Ranking eight arrangements of two electrons on charges 3/2, 3/2, 1/2 and 3/2 at R = 1.5 bohr

Two electrons (three for doublets and quartets) move in the continuum around fixed charges Z = 3/2, 3/2, 3/2 and 1/2. In atomic units Ĥ is the sum of h = −∇²/2 − ΣZ/r for each electron and the Coulomb energies among the electrons and among the centres. With R = 1.5, the shapes are:
(a) X(1), X(2), X(3) and X(4) lie on a line in that order, with spacing R, with charges (3/2, 3/2, 1/2, 3/2) (C∞v)
(b) X(1), X(2), X(3) and X(4) lie on a line in that order, with spacing R, with charges (3/2, 3/2, 3/2, 1/2) (C∞v)
(c) X(2), X(3) and X(4) form an equilateral triangle, at a distance R from X(1) at its centre, with charges (1/2, 3/2, 3/2, 3/2) (D3h)
(d) X(2), X(3) and X(4) form an equilateral triangle, at a distance R from X(1) at its centre, with charges (3/2, 3/2, 3/2, 1/2) (C2v, in the yz plane)
(e) X(1), X(2), X(3) and X(4) go round a square of side R, with charges (3/2, 3/2, 3/2, 1/2) (C2v, in the yz plane)
(f) X(1), X(2), X(3) and X(4) form a regular tetrahedron of edge R, with charges (3/2, 3/2, 3/2, 1/2) (C3v)
(g) X(1), X(2), X(3) and X(4) go round a rhombus of side R, whose angle at X(1) is 60°, with charges (3/2, 3/2, 1/2, 3/2) (C2v, in the yz plane)
(h) X(1), X(2), X(3) and X(4) go round a rhombus of side R, whose angle at X(1) is 60°, with charges (3/2, 3/2, 3/2, 1/2) (C2v, in the yz plane)
How are their lowest singlets, triplets, doublets and quartets ordered?

Bounds are rounded outwards (lower ones down, upper ones up). Widths come from the printed bounds.

Each shape's own Coulomb energy, and certified bounds on its lowest one-electron levels, are:

shape | centres' energy | lower bounds on the levels of h
(a) | 2·(3/4)/1.5 + (9/4)/1.5 + (3/4)/3 + (9/4)/3 + (9/4)/4.5 = 4 | 1σ −3.0395, 2σ −2.4057, 3σ −2.1586
(b) | (3/4)/1.5 + 2·(9/4)/1.5 + (3/4)/3 + (9/4)/3 + (3/4)/4.5 ≈ 4.667 | 1σ −3.386, 2σ −2.759, 3σ −2.146
(c) | 3·(3/4)/1.5 + 3·(9/4)/2.598 ≈ 4.098 | 1a₁′ −2.9534, 1e′ −2.4703, 1a₂″ −1.6640
(d) | (3/4)/1.5 + 2·(9/4)/1.5 + 2·(3/4)/2.598 + (9/4)/2.598 ≈ 4.943 | 1a₁ −3.537, 1b₂ −2.744, 2a₁ −2.329
(e) | 2·(3/4)/1.5 + 2·(9/4)/1.5 + (3/4)/2.121 + (9/4)/2.121 ≈ 5.414 | 1a₁ −3.679, 1b₂ −2.842, 2a₁ −2.561
(f) | 3·(3/4)/1.5 + 3·(9/4)/1.5 = 6 | 1a₁ −3.967, 1e −2.774, 2a₁ −2.195
(g) | 2·(3/4)/1.5 + 3·(9/4)/1.5 + (3/4)/2.598 ≈ 5.789 | 1a₁ −3.890, 2a₁ −2.757, 1b₂ −2.754
(h) | 3·(3/4)/1.5 + 2·(9/4)/1.5 + (9/4)/2.598 ≈ 5.366 | 1a₁ −3.646, 1b₂ −2.866, 2a₁ −2.395

The electrons' repulsion is positive, so filling those levels gives a lower bound, called bare. Bazley's bound restores part of the repulsion, by the Cauchy–Schwarz inequality 1/r₁₂ ≥ (Q r₁₂ Q)⁻¹ on a set Q of orbital pairs. Correlated Gaussians give the upper bound. If that lies below Bazley's bound ρ on the next level of the same symmetry (or a later one, if several are treated together), their residual, weighted by the inverse kinetic energy, gives a third lower bound (Temple and Lehmann). The lowest singlet has no node and so is totally symmetric, while for other spins the lower bounds are taken over every symmetry and Gaussians are tried in the likeliest. The leading configurations' weights are uncertified. Energies below include the centres' own, unrounded. Each enclosure's width is divided by the difference between the table's highest and lowest upper bounds, and braces group overlapping enclosures.

singlet | lowest found | bare | Bazley | best enclosure | width
(a) | ¹Σ⁺ (1σ)² 85% | −2.079 | −1.302 | [−1.272379, −1.272025] | 0.14%
(b) | ¹Σ⁺ (1σ)² 92% | −2.106 | −1.337 | [−1.298060, −1.297946] | 0.045%
(c) | ¹A₁′ (1a₁′)² 94% | −1.809 | −1.217 | [−1.1981928, −1.1981745] | 0.0072%
(d) | ¹A₁ (1a₁)² 94% | −2.131 | −1.320 | [−1.2844582, −1.2844391] | 0.0075%
(e) | ¹A₁ (1a₁)² 96% | −1.944 | −1.154 | [−1.1206006, −1.1205756] | 0.0099%
(f) | ¹A₁ (1a₁)² 97% | −1.934 | −1.090 | [−1.0444454, −1.0444347] | 0.0042%
(g) | ¹A₁ (1a₁)² 97% | −1.992 | −1.150 | [−1.1107903, −1.1107630] | 0.011%
(h) | ¹A₁ (1a₁)² 95% | −1.926 | −1.127 | [−1.0939113, −1.0938851] | 0.010%

So (b) < (d) < (a) < (c) < (e) < (g) < (h) < (f), with (b) the lowest of these by at least 0.0134878. Of 28 comparisons with the upper bounds, the bare bounds settle 0, Bazley's 22 and the best 28. Without the centres' energy the order is (f) < (g) < (e) < (h) < (d) < (b) < (c) < (a).

triplet | lowest found | bare | Bazley | best enclosure | width
(a) | ³Σ⁺ 1σ 2σ 92% | −1.446 | −1.089 | [−1.085109, −1.084948] | 0.017%
(b) | ³Σ⁺ 1σ 2σ 98% | −1.479 | −0.997 | [−0.9793360, −0.9792578] | 0.0082%
(c) | ³E′ 1a₁′ 1e′ 99% | −1.326 | −0.898 | [−0.8882008, −0.8881524] | 0.0051%
(d) | ³B₂ 1a₁ 1b₂ 98% | −1.338 | −0.818 | [−0.8080461, −0.8080321] | 0.0015%
(e) | ³B₂ 1a₁ 1b₂ 99% | −1.107 | −0.565 | [−0.5523288, −0.5523107] | 0.0019%
(f) | ³E 1a₁ 1e 99% | −0.741 | −0.148 | [−0.1282694, −0.1282011] | 0.0071%
(g) | ³A₁ 1a₁ 2a₁ 99% | −0.859 | −0.274 | [−0.2608117, −0.2607634] | 0.0050%
(h) | ³B₂ 1a₁ 1b₂ 98% | −1.146 | −0.624 | [−0.6137503, −0.6137357] | 0.0015%

So (a) < (b) < (c) < (d) < (h) < (e) < (g) < (f), with (a) the lowest of these by at least 0.1056120. Of 28 comparisons with the upper bounds, the bare bounds settle 7, Bazley's 28 and the best 28. Without the centres' energy the order is (f) < (g) < (h) < (e) < (d) < (b) < (a) < (c).

doublet | lowest found | bare | Bazley | best enclosure | width
(a) | ²Σ⁺ | −4.485 | −2.993 | [−2.9641, −2.9526] | 3.1%
(b) | ²Σ⁺ | −4.865 | −3.010 | [−2.9669, −2.9421] | 6.6%
(c) | ²E′ | −4.280 | −2.756 | [−2.756, −2.7160] | 11%
(d) | ²B₂ | −4.875 | −2.934 | [−2.8877, −2.8744] | 3.6%
(g) | ²A₁ | −4.749 | −2.650 | [−2.6122, −2.5786] | 9.0%
(h) | ²B₂ | −4.792 | −2.835 | [−2.7868, −2.7746] | 3.3%

No doublet was sought for (e) or (f). For the others {(b), (a)} < (d) < (h) < (c) < (g). Of 15 comparisons with the upper bounds, the bare bounds settle 0, Bazley's 14 and the best 14. Without the centres' energy the order is (g) < (h) < (d) < (b) < (a) < (c).

quartet | lowest found | bare | Bazley | best enclosure | width
(a) | ⁴Σ⁺ | −3.604 | −2.448 | [−2.43577, −2.43162] | 0.61%
(b) | ⁴Σ⁺ | −3.625 | −2.203 | [−2.17288, −2.16372] | 1.3%
(c) | ⁴A₂′ | −3.796 | −2.558 | [−2.53778, −2.53626] | 0.22%
(d) | ⁴B₂ | −3.667 | −2.154 | [−2.1483, −2.1302] | 2.7%
(g) | ⁴B₂ | −3.613 | −1.887 | [−1.8679, −1.8551] | 1.9%
(h) | ⁴B₂ | −3.541 | −1.978 | [−1.9711, −1.9487] | 3.3%

No quartet was sought for (e) or (f). For the others (c) < (a) < (b) < (d) < (h) < (g), with (c) the lowest of these by at least 0.10049. Of 15 comparisons with the upper bounds, the bare bounds settle 0, Bazley's 15 and the best 15. Without the centres' energy the order is (g) < (h) < (d) < (b) < (c) < (a).